Contact forces on a line: energy bounds for AAAABC with masses 1 : 3 : 6

Particles on a continuous line, at zero total momentum, have H = Σpᵢ²/2mᵢ − Σgᵢⱼ δ(xᵢ − xⱼ), with ħ = 1, masses m_A = 1, m_B = 3 and m_C = 6, and couplings g_AA = 0, g_AB = 1, g_AC = 2 and g_BC = 1. Like particles are bosons. Bound the bottom E of the spectrum of AAAABC, and test its stability.

Bounds given as decimals are rounded outwards (lower ones down, upper ones up), and decimal values of ε down. Percentages come from the printed numbers.

Pairs. If the kinetic energy is shared out as Σaᵢⱼpᵢⱼ², with pᵢⱼ conjugate to xᵢ − xⱼ, each attractive pair contributes at least −g²/4a. With μ the reduced mass, the naive a = 1/(10μ) drops the pairs' overall motion, and Hall and Post's a = (mᵢ + mⱼ)/(2μΣm) does not. Their optimized version also mixes spectators' momenta into each pᵢⱼ (particles are numbered alphabetically). Percentages are gaps to the best upper bound, relative to its size.
The attractive pairs AB, AC and BC get a = (2/15, 7/60, 1/20) and E ≥ 4 × (−15/8) + 4 × (−60/7) − 5 = −655/14 (248%), or a = (8/39, 49/156, 9/52) and E ≥ 4 × (−39/32) + 4 × (−156/49) − 13/9 ≥ −19.06 (42%). With p₁₅ = (p₁ − p₅)/2 − (43/158)(p₂ + p₃ + p₄) − (18/79)p₆, p₁₆ = (p₁ − p₆)/2 − (55/134)(p₂ + p₃ + p₄) − (24/67)p₅ and p₅₆ = (p₅ − p₆)/2 − (6/31)(p₁ + p₂ + p₃ + p₄), the shares can be a = (0.2385, 0.4315, 0.1446), rounded down, and E ≥ −15.20 (13%).

Orderings. Cut space into the orderings of the particles, and split each contact's g into shares y and y′ for the two orderings that meet there. In one ordering, give the particles numbers u that step up by y from left to right. Completing the squares |∂ᵢΨ + 2mᵢuᵢΨ|², with Σmu shifted to 0, absorbs those shares and leaves the energy ε = −2[Σmu² − (Σmu)²/Σm], so E ≥ min ε. One choice is y = g/2. Another is Barta's, 2mᵢuᵢ = −∂ᵢ ln ψ for ψ = exp(−Σκᵢⱼ|xᵢ − xⱼ|) with κ = μg, and then ε is ψ's local energy. Mirror images are counted together.
Here κ = 0 (AA), 3/4 (AB), 12/7 (AC) and 2 (BC).
ordering | ε for y = g/2 | 2mu from ψ | its ε
AAAABC | −63/13 | −69/28, −69/28, −69/28, −69/28, 1, 62/7 | −18.85
AAAACB | −111/13 | −69/28, −69/28, −69/28, −69/28, 34/7, 5 | −18.28
AAABAC | −249/13 | −69/28, −69/28, −69/28, −1/2, −27/28, 62/7 | −1583/98
AAABCA | −99/13 | −69/28, −69/28, −69/28, −1/2, 38/7, 69/28 | −205/14
AAACAB | −267/13 | −69/28, −69/28, −69/28, 10/7, 27/28, 5 | −779/56
AAACBA | −123/13 | −69/28, −69/28, −69/28, 10/7, 7/2, 69/28 | −201/14
AABAAC | −215/13 | −69/28, −69/28, −2, −27/28, −27/28, 62/7 | −14.21
AABACA | −291/13 | −69/28, −69/28, −2, −27/28, 38/7, 69/28 | −711/56
AABCAA | −119/13 | −69/28, −69/28, −2, 2, 69/28, 69/28 | −13.15
AACAAB | −239/13 | −69/28, −69/28, −2, 27/28, 27/28, 5 | −11.51
AACABA | −297/13 | −69/28, −69/28, −2, 27/28, 7/2, 69/28 | −1171/98
ABAAAC | −177/13 | −69/28, −7/2, −27/28, −27/28, −27/28, 62/7 | −1275/98
ABAACA | −245/13 | −69/28, −7/2, −27/28, −27/28, 38/7, 69/28 | −23/2
ACAAAB | −15 | −69/28, −38/7, 27/28, 27/28, 27/28, 5 | −619/56
BAAAAC | −135/13 | −5, −27/28, −27/28, −27/28, −27/28, 62/7 | −12.57
Halving is limited by AACABA, where u = (0, 0, 1, 2, 5/2, 3) and E ≥ −2[151/4 − (37/2)²/13] = −297/13 (70%). Barta's choice is limited by AAAABC, and gives E ≥ −18.85 (40%).

Best shares. Maximizing min ε, with y + y′ ≥ g at each contact, is a convex problem, whose solution is rounded here. The last column compares its multipliers with the orderings' probabilities in the best one-term trial state, each rounded so that they add up to 1.
ordering | y | ε | probability
AAAABC | 0, 0, 0, 1.141, 0.53 | −13.50 | 0.032 / 0.025
AAAACB | 0, 0, 0, 1.352, 0.47 | −13.49 | 0.051 / 0.042
AAABAC | 0, 0, 0.897, −0.141, 1.035 | −13.48 | 0.034 / 0.028
AAABCA | 0, 0, 1.018, 0.519, 0.965 | −13.49 | 0.104 / 0.099
AAACAB | 0, 0, 1.154, 0.648, 0.233 | −13.49 | 0.064 / 0.061
AAACBA | 0, 0, 1.234, 0.481, 0.767 | −13.49 | 0.130 / 0.127
AABAAC | 0, 0.691, 0.103, 0, 1.088 | −13.50 | 0.030 / 0.028
AABACA | 0, 0.78, −0.018, 0.896, 0.912 | −13.48 | 0.096 / 0.098
AABCAA | 0, 0.894, 0.5, 1.104, 0 | −13.49 | 0.156 / 0.161
AACAAB | 0, 0.976, 0.846, 0, 0.344 | −13.49 | 0.055 / 0.060
AACABA | 0, 1.039, 0.766, 0.106, 0.656 | −13.49 | 0.118 / 0.125
ABAAAC | 0.508, 0.309, 0, 0, 1.139 | −13.49 | 0.021 / 0.022
ABAACA | 0.575, 0.22, 0, 0.961, 0.861 | −13.49 | 0.069 / 0.076
ACAAAB | 0.811, 1.024, 0, 0, 0.425 | −13.49 | 0.031 / 0.037
BAAAAC | 0.492, 0, 0, 0, 1.189 | −13.50 | 0.009 / 0.011
So E ≥ −13.50, and with six decimals in y, E ≥ −13.485 (0.42%, 0.1 s).

Upper bounds. The state exp(−Σ c × gap between neighbours) is continuous if each rate c depends only on the two groups that the gap separates, and an ordering then has weight Π1/c, as does its mirror image.
Barta's ψ has c = 69/28 (A|AAABC), 5 (B|AAAAC), 62/7 (C|AAAAB), 69/14 (AA|AABC), 167/28 (AB|AAAC), 221/28 (AC|AAAB), 69/7 (BC|AAAA), 207/28 (AAA|ABC) and 97/14 (AAB|AAC), and the weighted mean of its unrounded ε gives E ≤ −13.35. Rates (2.5, 5.2, 8.7, 4.9, 6.3, 8.1, 9.2, 7.1, 7.2) give −13.405, and a sum of six such terms gives −13.428 (12 s).

Result. The same method bounds the fragments, whose energies are the break-up thresholds. For the whole cluster, −13.485 ≤ E ≤ −13.428. The thresholds obey E(AAABC) ≥ −10.256, E(AABC) + E(AA) ≥ −7.085, E(AAAAC) ≥ −6.952 and E(AAAC) + E(AB) ≥ −5.568, and the rest are no lower than the last, so AAAABC is stable by at least 3.1.